Anticommuting sets for an Ising model with transverse fields on some sites on a triangle with three tails

Each site has a spin ½ with Pauli matrices X, Y, Z, and a string is a product of these. Enclose the lowest eigenvalue E₀ of
  (a) H = −Z₁Z₂ − Z₁Z₃ − 3Z₁Z₄ − Z₂Z₃ − 3Z₂Z₅ − 3Z₃Z₆ − 2X₁
  (b) H = −3Z₁Z₂ − 3Z₁Z₃ − 3Z₁Z₄ − 3Z₂Z₃ − 3Z₂Z₅ − 3Z₃Z₆ − 2X₂ − 4X₅
  (c) H = −2Z₁Z₂ − 2Z₁Z₃ − Z₁Z₄ − Z₂Z₃ − Z₂Z₅ − Z₃Z₆ − 4X₁ − 2X₃ − X₄

Bounds are rounded outwards (lower ones down, upper ones up). Percentages come from the rounded numbers as printed.

(a) Giving each term its own lowest eigenvalue, E₀ ≥ −14. These terms anticommute:
  Z₁Z₂ with X₁
  Z₁Z₃ with X₁
  Z₁Z₄ with X₁
A sum Σ aP of mutually anticommuting strings squares to Σ a², so it is at least −√(Σ a²). Splitting the terms into such groups,
  −2X₁ − 3Z₁Z₄ ≥ −√(4 + 9) = −√13
  −Z₁Z₂ − Z₁Z₃ − Z₂Z₃ − 3Z₂Z₅ − 3Z₃Z₆ ≥ −9 (term by term)
and E₀ ≥ −9 − √13 ≥ −12.6056.

Putting a = ⟨P⟩ gives Σ⟨P⟩² ≤ 1 on any such set. These inequalities can be added with weights, even where the sets overlap. The weighted sets
  1 × {Z₁Z₂, X₁}
  1 × {Z₁Z₃, X₁}
  1 × {Z₂Z₃}
  3 × {Z₁Z₄, X₁}
  3 × {Z₂Z₅}
  3 × {Z₃Z₆}
add up to ⟨Z₁Z₂⟩² + ⟨Z₁Z₃⟩² + 3⟨Z₁Z₄⟩² + ⟨Z₂Z₃⟩² + 3⟨Z₂Z₅⟩² + 3⟨Z₃Z₆⟩² + 5⟨X₁⟩² ≤ 12. By Cauchy–Schwarz, with each squared coupling divided by its coefficient in that sum,
  ⟨H⟩² ≤ 12·(1 + 1 + 9/3 + 1 + 9/3 + 9/3 + 4/5) = 768/5,
so E₀ ≥ −16√15/5 ≥ −12.3936.

For an upper bound, take these blocks side by side (unnormalized, with Z = 1 on ↑):
  |↑↓⟩ + 5|↓↓⟩ on sites 1 and 4, with ⟨X₁⟩ = 5/13, ⟨Z₁⟩ = −12/13, ⟨Z₁Z₄⟩ = 12/13
  |↓↓⟩ on sites 2 and 5, with ⟨Z₂⟩ = −1, ⟨Z₂Z₅⟩ = 1
  |↓↓⟩ on sites 3 and 6, with ⟨Z₃⟩ = −1, ⟨Z₃Z₆⟩ = 1
A term's mean is the product of its parts' means in the blocks. This gives ⟨H⟩ = −(−12/13)·(−1) − (−12/13)·(−1) − 3·(12/13) − (−1)·(−1) − 3 − 3 − 2·(5/13) = −161/13 ≤ −12.3846.

Hence −12.3936 ≤ E₀ ≤ −12.3846, a gap of 0.073% of the trial energy's depth below the spectrum's mean (at 0). Numerically (uncertified) E₀ ≈ −12.38516, so the lower bound has 94% of the slack.

(b) Term by term, E₀ ≥ −24. These terms anticommute:
  Z₁Z₂ with X₂
  Z₂Z₃ with X₂
  Z₂Z₅ with X₂, X₅
Grouping the terms,
  −2X₂ − 3Z₁Z₂ ≥ −√(4 + 9) = −√13
  −4X₅ − 3Z₂Z₅ ≥ −√(16 + 9) = −5
  −3Z₁Z₃ − 3Z₂Z₃ − 3Z₁Z₄ − 3Z₃Z₆ ≥ −12 (term by term)
and E₀ ≥ −17 − √13 ≥ −20.6056.

The weighted sets
  2 × {Z₁Z₂, X₂}
  2 × {Z₁Z₃}
  2 × {Z₂Z₃, X₂}
  2 × {Z₁Z₄}
  3 × {Z₂Z₅, X₅}
  2 × {Z₃Z₆}
add up to 2⟨Z₁Z₂⟩² + 2⟨Z₁Z₃⟩² + 2⟨Z₁Z₄⟩² + 2⟨Z₂Z₃⟩² + 3⟨Z₂Z₅⟩² + 2⟨Z₃Z₆⟩² + 4⟨X₂⟩² + 3⟨X₅⟩² ≤ 13. By Cauchy–Schwarz,
  ⟨H⟩² ≤ 13·(9/2 + 9/2 + 9/2 + 9/2 + 9/3 + 9/2 + 4/4 + 16/3) = 2483/6,
so E₀ ≥ −20.3429.

For an upper bound, take these blocks side by side:
  7|↑↑⟩ + |↑↓⟩ on sites 1 and 2, with ⟨Z₁⟩ = 1, ⟨X₂⟩ = 7/25, ⟨Z₂⟩ = ⟨Z₁Z₂⟩ = 24/25
  |↑↑⟩ on sites 3 and 6, with ⟨Z₃⟩ = ⟨Z₃Z₆⟩ = 1
  |↑⟩ on site 4, with ⟨Z₄⟩ = 1
  2|↑⟩ + |↓⟩ on site 5, with ⟨X₅⟩ = 4/5, ⟨Z₅⟩ = 3/5
This gives ⟨H⟩ = −3·(24/25) − 3 − 3 − 3·(24/25) − 3·(24/25)·(3/5) − 3 − 2·(7/25) − 4·(4/5) = −20.248.

Hence −20.3429 ≤ E₀ ≤ −20.248, a gap of 0.47% of the trial energy's depth below the spectrum's mean (at 0). Numerically E₀ ≈ −20.2737, so the lower bound has 73% of the slack.

(c) Term by term, E₀ ≥ −15. These terms anticommute:
  Z₁Z₂ with X₁
  Z₁Z₃ with X₁, X₃
  Z₁Z₄ with X₁, X₄
  Z₂Z₃ with X₃
  Z₃Z₆ with X₃
Grouping the terms,
  −4X₁ − 2Z₁Z₂ ≥ −√(16 + 4) = −2√5
  −2X₃ − 2Z₁Z₃ ≥ −√(4 + 4) = −2√2
  −X₄ − Z₁Z₄ ≥ −√(1 + 1) = −√2
  −Z₂Z₃ − Z₂Z₅ − Z₃Z₆ ≥ −3 (term by term)
and E₀ ≥ −3 − 3√2 − 2√5 ≥ −11.7148.

The weighted sets
  6 × {Z₁Z₂, X₁}
  6 × {Z₁Z₃, X₁}
  3 × {Z₂Z₃, X₃}
  3 × {Z₁Z₄, X₄}
  2 × {Z₂Z₅}
  3 × {Z₃Z₆, X₃}
add up to 6⟨Z₁Z₂⟩² + 6⟨Z₁Z₃⟩² + 3⟨Z₁Z₄⟩² + 3⟨Z₂Z₃⟩² + 2⟨Z₂Z₅⟩² + 3⟨Z₃Z₆⟩² + 12⟨X₁⟩² + 6⟨X₃⟩² + 3⟨X₄⟩² ≤ 23. By Cauchy–Schwarz,
  ⟨H⟩² ≤ 23·(4/6 + 4/6 + 1/3 + 1/3 + 1/2 + 1/3 + 16/12 + 4/6 + 1/3) = 713/6,
so E₀ ≥ −10.9011.

For an upper bound, take these blocks side by side:
  5|↑↑⟩ + 2|↓↑⟩ on sites 1 and 2, with ⟨X₁⟩ = 20/29, ⟨Z₁⟩ = ⟨Z₁Z₂⟩ = 21/29, ⟨Z₂⟩ = 1
  4|↑↑⟩ + |↓↑⟩ on sites 3 and 6, with ⟨X₃⟩ = 8/17, ⟨Z₃⟩ = ⟨Z₃Z₆⟩ = 15/17
  2|↑⟩ + |↓⟩ on site 4, with ⟨X₄⟩ = 4/5, ⟨Z₄⟩ = 3/5
  |↑⟩ on site 5, with ⟨Z₅⟩ = 1
This gives ⟨H⟩ = −2·(21/29) − 2·(21/29)·(15/17) − (21/29)·(3/5) − 15/17 − 1 − 15/17 − 4·(20/29) − 2·(8/17) − 4/5 ≤ −10.4251.

Hence −10.9011 ≤ E₀ ≤ −10.4251, a gap of 4.6% of the trial energy's depth below the spectrum's mean (at 0). Numerically E₀ ≈ −10.4895, so the lower bound has 86% of the slack.